Is the CCSD density matrix that of any state? H₂PF with P–H at 2.1 Å, (6e, 6o)

The model geometry is Cs, with these bond lengths in Å: P–F 1.62; each P–H 1.44. Angles: H1–P–H2 91°, H1–P–F 98°. From there P–H1 and P–H2 are set to 2.1 Å, the pieces moving rigidly. H is the Coulomb Hamiltonian of 6 electrons in the 6 natural orbitals of a ¹A′ CASSCF/cc-pVDZ solution, with 10 inner orbitals (8 a′, 2 a″) kept full. This finite model is defined by its integrals in double precision, and its lower bounds say nothing about the continuum.

Orbitals (Cs labels; main atomic weights):
1 (a′): σ(P–F); F 2p 73%, P 3p 20%
2 (a′): σ(P–H); P 3p 50%, H 1s 48%
3 (a″): σ(P–H); H 1s 53%, P 3p 44%
4 (a′): σ*(P–H); H 1s 50%, P 3p 43%
5 (a″): σ*(P–H); P 3p 51%, H 1s 46%
6 (a′): σ*(P–F); P 3p 51%, F 2p 14%, non-valence 25%

The determinant Φ with occupations |222000⟩ lies at −441.1783 hartree. E is H's lowest singlet eigenvalue, in millihartree (mEh) from there, and −E will be called the correlation energy. Which positivity conditions do the CCSD moments break, and does that take the CCSD energy below E?

Energy bounds are rounded outwards (lower ones down, upper ones up), and the Hartree–Fock, MP2, CCSD and CCSD(T) energies towards E. The bounds' gaps, and the percentages that follow, come from the printed numbers.

⟨H⟩ is linear in the one- and two-electron density matrices (the moments), so its minimum under conditions that every state obeys is a lower bound, here certified in interval arithmetic. The minimizing moments are called the optimum. With annihilators a, occupations n = a†a and their total N, ⟨B†B⟩ ≥ 0 for any linear combination B of monomials aa (D), a†a† (Q) or a†a (G). For aaa (T1) or a†aa (T2), the three-electron terms cancel in ⟨B†B + BB†⟩ ≥ 0. The moments are spin-invariant, and obey the sum rules ⟨X(N − 6)⟩ = ⟨XS_z⟩ = 0 for X = 1 or a†a.

Full CI (95 ¹A′ functions) gives a state Ψ with the leading weights |222000⟩ 0.856, |211110⟩ 0.061, |220020⟩ 0.025, |202200⟩ 0.023, |220200⟩ 0.011, |202020⟩ 0.0082. Ψ proves E ≤ −102.033 and is numerically exact, so a lower bound's gap to that is its own slack. MP2, CCSD (iterated from the CISD amplitudes) and CCSD(T) are floating-point values for the same H, on the restricted Hartree–Fock solution that Φ relaxes to. Its HOMO–LUMO gap is 0.51 hartree. In mEh from Φ, it lies at −0.071, MP2 at −58.330, CCSD at −101.930 and CCSD(T) at −102.052.

The CCSD moments are symmetrized matrix elements between its left (Λ) and right states. They obey the sum rules and give its energy, but since the two states differ, squares need not be positive. Like the optima, they are uncertified. In this selection, n with no arrow counts both spins, and S is an orbital's spin.
rounded mean of | Ψ | CCSD | DQG+T1+T2 | DQG
n₁ | 1.980 | 1.980 | 1.980 | 1.980
n₂ | 1.865 | 1.863 | 1.864 | 1.859
n₃ | 1.855 | 1.856 | 1.856 | 1.855
n₄ | 0.142 | 0.142 | 0.142 | 0.142
n₅ | 0.138 | 0.139 | 0.139 | 0.145
n₆ | 0.019 | 0.019 | 0.019 | 0.020
a†₅↑a†₅↓a₃↓a₃↑ | −0.158 | −0.159 | −0.159 | −0.190
a†₄↑a†₄↓a₂↓a₂↑ | −0.154 | −0.155 | −0.155 | −0.185
a†₄↑a†₄↓a₃↓a₃↑ | −0.105 | −0.102 | −0.104 | −0.101
S₂·S₃ | −0.046 | −0.050 | −0.046 | −0.035
S₄·S₅ | −0.046 | −0.050 | −0.046 | −0.035

An eigenvalue is the least value of a condition's mean square over B with coefficients of norm 1. For the CCSD moments:
condition | eigenvalue | its operator B
D | −0.00036 | 0.86 a₅↓a₅↑ − 0.50 a₄↓a₄↑ + 0.10 a₃↓a₃↑ + …
Q | −0.00038 | 0.90 a†₂↑a†₂↓ − 0.41 a†₃↑a†₃↓ + 0.11 a†₄↑a†₄↓ + …
G | −0.00095 | 0.54 a†₂↑a₅↑ + 0.54 a†₂↓a₅↓ + 0.43 a†₃↑a₄↑ + 0.43 a†₃↓a₄↓ + 0.12 a†₄↑a₃↑ + …
T1 | −0.00002 | 0.69 a₄↑a₂↓a₂↑ + 0.42 a₅↓a₃↑a₂↑ − 0.34 a₄↑a₃↓a₃↑ − 0.28 a₅↑a₃↑a₂↓ − 0.21 a₆↑a₂↓a₁↑ + …
T2 | −0.0012 | 0.42 n₅↓a₃↑ + 0.41 n₅↑a₃↑ + 0.27 n₄↑a₃↑ + 0.27 n₄↓a₃↑ + 0.26 a†₄↓a₅↓a₂↑ + …

CCSD violates D, for example on orbitals 3 [σ(P–H)] and 4, 5 [σ*(P–H)]. Take B₁ = a₃↓a₃↑, B₂ = a₄↓a₄↑ and B₃ = a₅↓a₅↑.
rounded mean of | Ψ | CCSD
B₁†B₁ = n₃↑n₃↓ | 0.89686 | 0.89474
B₂†B₂ = n₄↑n₄↓ | 0.03990 | 0.03729
B₃†B₃ = n₅↑n₅↓ | 0.03836 | 0.03642
B₁†B₂ = a†₃↑a†₃↓a₄↓a₄↑ | −0.10538 | −0.10222
B₁†B₃ = a†₃↑a†₃↓a₅↓a₅↑ | −0.15824 | −0.15923
B₂†B₃ = a†₄↑a†₄↓a₅↓a₅↑ | 0.03091 | 0.03300
For B = B₁ − 5B₂ + 9B₃, the last column gives ⟨B†B⟩ = 0.89474 + 25×0.03729 + 81×0.03642 + 10×0.10222 − 18×0.15923 − 90×0.03300 = −0.03693, against 0.42510 in Ψ.

CCSD violates Q, for example on orbitals 2, 3 [σ(P–H)] and 4 [σ*(P–H)]. Take B₁ = a†₄↑a†₄↓, B₂ = a†₃↑a†₃↓ and B₃ = a†₂↑a†₂↓.
rounded mean of | Ψ | CCSD
B₁†B₁ = (1−n₄↑)(1−n₄↓) = 1 − n₄↑ − n₄↓ + n₄↑n₄↓ | 0.89793 | 0.89572
B₂†B₂ = (1−n₃↑)(1−n₃↓) = 1 − n₃↑ − n₃↓ + n₃↑n₃↓ | 0.04144 | 0.03866
B₃†B₃ = (1−n₂↑)(1−n₂↓) = 1 − n₂↑ − n₂↓ + n₂↑n₂↓ | 0.03683 | 0.03508
B₁†B₂ = a₄↓a₄↑a†₃↑a†₃↓ = a†₃↑a†₃↓a₄↓a₄↑ | −0.10538 | −0.10222
B₁†B₃ = a₄↓a₄↑a†₂↑a†₂↓ = a†₂↑a†₂↓a₄↓a₄↑ | −0.15413 | −0.15543
B₂†B₃ = a₃↓a₃↑a†₂↑a†₂↓ = a†₂↑a†₂↓a₃↓a₃↑ | 0.03086 | 0.03297
For B = B₁ − 4B₂ + 8B₃, the last column gives ⟨B†B⟩ = 0.89572 + 16×0.03866 + 64×0.03508 + 8×0.10222 − 16×0.15543 − 64×0.03297 = −0.01980, against 0.32001 in Ψ.

CCSD violates G, for example on orbitals 2, 3 [σ(P–H)] and 4, 5 [σ*(P–H)]. Take B₁ = a†₅↓a₂↓, B₂ = a†₄↓a₃↓ and B₃ = a†₂↑a₅↑.
rounded mean of | Ψ | CCSD
B₁†B₁ = n₂↓(1−n₅↓) = n₂↓ − n₂↓n₅↓ | 0.8917 | 0.8881
B₂†B₂ = n₃↓(1−n₄↓) = n₃↓ − n₃↓n₄↓ | 0.8884 | 0.8856
B₃†B₃ = (1−n₂↑)n₅↑ = n₅↑ − n₂↑n₅↑ | 0.0286 | 0.0262
B₁†B₂ = a†₂↓a₅↓a†₄↓a₃↓ = −a†₂↓a†₄↓a₅↓a₃↓ | 0.0245 | 0.0264
B₁†B₃ = a†₂↓a₅↓a†₂↑a₅↑ = a†₂↑a†₂↓a₅↓a₅↑ | −0.0920 | −0.0924
B₂†B₃ = a†₃↓a₄↓a†₂↑a₅↑ = −a†₂↑a†₃↓a₅↑a₄↓ | −0.1241 | −0.1259
For B = 2B₁ + 3B₂ + 20B₃, the last column gives ⟨B†B⟩ = 4×0.8881 + 9×0.8856 + 400×0.0262 + 12×0.0264 − 80×0.0924 − 120×0.1259 = −0.1804, against 1.0444 in Ψ.

CCSD violates T2, for example on orbitals 1 [σ(P–F)], 2, 3 [σ(P–H)] and 4, 5 [σ*(P–H)]. Take B₁ = a†₅↓a₄↑a₂↑, B₂ = a†₁↓a₃↑a₁↑ and B₃ = a†₂↓a₃↑a₂↑, with {B₁†, B₂} = 0 (braces are anticommutators).
rounded mean of | Ψ | CCSD
{B₁†, B₁} = n₂↑n₄↑(1−n₅↓) + (1−n₂↑)(1−n₄↑)n₅↓ = n₅↓ + n₂↑n₄↑ − n₂↑n₅↓ − n₄↑n₅↓ | 0.019886 | 0.020741
{B₂†, B₂} = n₁↑(1−n₁↓)n₃↑ + (1−n₁↑)n₁↓(1−n₃↑) | 0.000080 | 0.000071
{B₃†, B₃} = n₂↑(1−n₂↓)n₃↑ + (1−n₂↑)n₂↓(1−n₃↑) | 0.000112 | 0.000069
{B₁†, B₃} = [n₂↑ + (1−n₂↑)]a†₂↓a†₄↑a₅↓a₃↑ = a†₂↓a†₄↑a₅↓a₃↑ | −0.000073 | −0.000656
{B₂†, B₃} = [n₃↑ + (1−n₃↑)]a†₁↑a†₂↓a₂↑a₁↓ = a†₁↑a†₂↓a₂↑a₁↓ | −0.000064 | −0.000066
For B = B₁ + 18B₂ + 22B₃, the last column gives ⟨B†B + BB†⟩ = 0.020741 + 324×0.000071 + 484×0.000069 − 44×0.000656 − 792×0.000066 = −0.003995, against 0.046114 in Ψ.

The lower bounds L are:
conditions | L | gap over −E | seconds
DQ | −177.647 | 74% | 0.1
DQG | −104.421 | 2.3% | 0.2
DQG+T1 | −102.427 | 0.39% | 0.3
DQG+T1+T2 | −102.082 | 0.048% | 1.1
Each comes with an identity ⟨H⟩ − L = a sum of squares, which holds for any moments that obey the sum rules. Split by condition, the certificates found give, in mEh:
certificate | moments | D | Q | G | T1 | T2 | rounding | ⟨H⟩ − L
DQ | Ψ | 34.648 | 40.965 | – | – | – | 0.001 | 75.614
DQ | CCSD | 34.209 | 41.509 | – | – | – | −0.001 | 75.717
DQG | Ψ | 0.198 | 0.263 | 1.926 | – | – | 0.001 | 2.388
DQG | CCSD | 0.175 | 0.155 | 2.161 | – | – | 0.000 | 2.491
DQG+T1 | Ψ | 0.113 | 0.007 | 0.166 | 0.107 | – | 0.001 | 0.394
DQG+T1 | CCSD | −0.024 | −0.029 | 0.393 | 0.158 | – | −0.001 | 0.497
DQG+T1+T2 | Ψ | 0.001 | 0.002 | 0.034 | 0.001 | 0.010 | 0.001 | 0.049
DQG+T1+T2 | CCSD | −0.001 | −0.013 | 0.119 | 0.006 | 0.042 | −0.001 | 0.152

CCSD is at least 0.103 mEh above E (about 0.10% of −E), although no state has its moments. CCSD(T) lies within the last pair of printed bounds, which do not say on which side of E it is. MP2 is at least 43.703 mEh above E (about 43% of −E).